Exactly solvable pieces for the spin-1/2 Heisenberg model on the tetragonal lattice, J = (1, 1/4)

Spins 1/2 sit on the infinite tetragonal lattice (square layers in a simple stack). Its 3D cell has one site (A), and A(1,0,0) is A shifted by (1,0,0) cells. Each cell's three bonds form two symmetry classes:
class 1, J₁ = 1: A–A(1,0,0), A–A(0,1,0) (in a layer, making sheets)
class 2, J₂ = 1/4: A–A(0,0,1) (between layers, making chains)
H = Σ J Sᵢ·Sⱼ counts each bond once, with ħ = 1. Bound the ground-state energy per site, e.

Decimal bounds are rounded outwards (lower ones down, upper ones up). Gaps and percentages come from the printed numbers.

Let cₖ be the mean of ⟨S·S⟩ over class k. The classes have 2 and 1 bonds per site, so e = 2c₁ + (1/4)c₂. An operator inequality on a small piece, averaged over its symmetry copies, constrains c₁ and c₂ in any state. Minimizing e under such constraints gives a lower bound. A piece's sites are numbered as listed, and a sum of spins shares its letter with its quantum number.

Single bonds allow −3/4 ≤ c₁, c₂ ≤ 1/4, so e ≥ −27/16, with the optimum c = (−3/4, −3/4).

Stars.
(a) On the four-arm star {A, A(1,0,0), A(−1,0,0), A(0,1,0), A(0,−1,0)}, K = S₂+S₃+S₄+S₅ and T = S₁+K give S₁·K = (1/2)T(T+1) − (1/2)K(K+1) − 3/8, with minimum −3/2 at (K, T) = (2, 3/2) (next −1 at (1, 1/2), then 0 at (0, 1/2)). Its four bonds of class 1 give 4c₁ ≥ −3/2, which the last optimum's −3 violates.
(b) On the six-arm star {A, A(1,0,0), A(−1,0,0), A(0,1,0), A(0,−1,0), A(0,0,1), A(0,0,−1)}, K = S₂+…+S₇ and T = S₁+K give S₁·K = (1/2)T(T+1) − (1/2)K(K+1) − 3/8, with minimum −2 at (K, T) = (3, 5/2) (next −3/2 at (2, 3/2), then −1 at (1, 1/2)). Its bonds 1–2, 1–3, 1–4, 1–5 (class 1) and 1–6, 1–7 (class 2) give 4c₁ + 2c₂ ≥ −2, which the last optimum's −9/2 violates.
By (a) and (b), e = (3/8)(4c₁) + (1/8)(4c₁ + 2c₂) ≥ −9/16 − 1/4 = −13/16, now at c = (−3/8, −1/4).

Complete multipartite pieces.
(c) On the square {A, A(1,1,0), A(1,0,0), A(0,1,0)} (opposite corners first), K = S₁+S₂, L = S₃+S₄ and T = K+L give K·L = (1/2)T(T+1) − (1/2)L(L+1) − (1/2)K(K+1), with minimum −2 at (K, L, T) = (1, 1, 0) (next −1 at (1, 1, 1)). Its four bonds of class 1 give 4c₁ ≥ −2, which the last optimum's −3/2 satisfies.
They gain nothing, as c = (−3/8, −1/4) still satisfies both inequalities kept for these pieces. The other is 2c₁ + 2c₂ ≥ −2, from equal weights on the square {A, A(1,0,1), A(1,0,0), A(0,0,1)} (opposite corners first).

Trial states give upper bounds.
Put A up, reversing with each step along the first, second or third axis. Then 2 of 2 and 1 of 1 bonds are antiparallel, so c = (−1/4, −1/4) and e ≤ −9/16 = −0.5625.
On each antiparallel bond of class 1, with i up and j down, now apply exp(−2iθ SˣᵢSʸⱼ), and write s = sin θ, u = cos θ. These gates commute, and a partner of spin S shortens a site's mean spin by u^(2S). Summing 2S over a site's partners gives m = 4. With g = uᵐ⁻¹, a gated bond's ⟨S·S⟩ is multiplied by gᵢgⱼ + s(gᵢ + gⱼ), and any other's by u^(2S) for each partner that its ends don't share:
  c₁ = −(1/4)u⁶ − (1/2)su³
  c₂ = −(1/4)u⁸
At s = 0.24, c ≈ (−0.3190, −0.1972) and e ≤ −0.6873.
Or isolate the square {A, A(1,1,0), A(1,0,0), A(0,1,0)}, repeated by (1,1,−1), (1,0,1) and (1,−1,−1). Rotation-averaged ground states make all other bonds vanish. On {A, A(1,1,0), A(1,0,0), A(0,1,0)}, the levels are those of (c). So e ≤ (−2)/4 = −1/2 = −0.5.

Each row keeps the pieces above it, except in the last column. Gaps run from the exact fractions above to the −0.6873 of the gated state, relative to its magnitude.
pieces added | inequalities kept for these pieces (the strongest for each left side) | e ≥ | gap | e ≥ from these and single bonds
single bonds | 4 | −1.6875 | 146% | −1.6875
stars | 6 | −0.8125 | 18% | −0.8125
complete multipartite pieces | 2 | −0.8125 | 18% | −1.1250
The last column also rests on:
  for complete multipartite pieces, e = (7/16)(4c₁) + (1/8)(2c₁ + 2c₂) ≥ −7/8 − 1/4 = −9/8
Of the inequalities kept in all rows together, four aren't printed above, as no bound in the table needs them.

So −0.8125 ≤ e ≤ −0.6873. The gated state leaves slack 0.2240 in (a) and 0.3296 in (b). Multiplied by 3/8 and 1/8, that is 67% and 33% of the gap of 0.1252. With e ≤ −0.6873, single bonds and the lettered inequalities force −0.375 ≤ c₁ ≤ −0.291; c₂ ≥ −0.417. Separable pairs have c₁ ≥ −1/4, so there are entangled bonds in class 1.

Varying J₂ alone also uses:
  2c₁ + 2c₂ ≥ −3/2, from equal weights on the four-arm star {A, A(1,0,0), A(−1,0,0), A(0,0,1), A(0,0,−1)}
The bound is then a broken line:
J₂ | optimal c | e ≥
0 to 1 | (−3/8, −1/4) | −3/4 − (1/4)J₂
1 to 2 | (−1/4, −1/2) | −1/2 − (1/2)J₂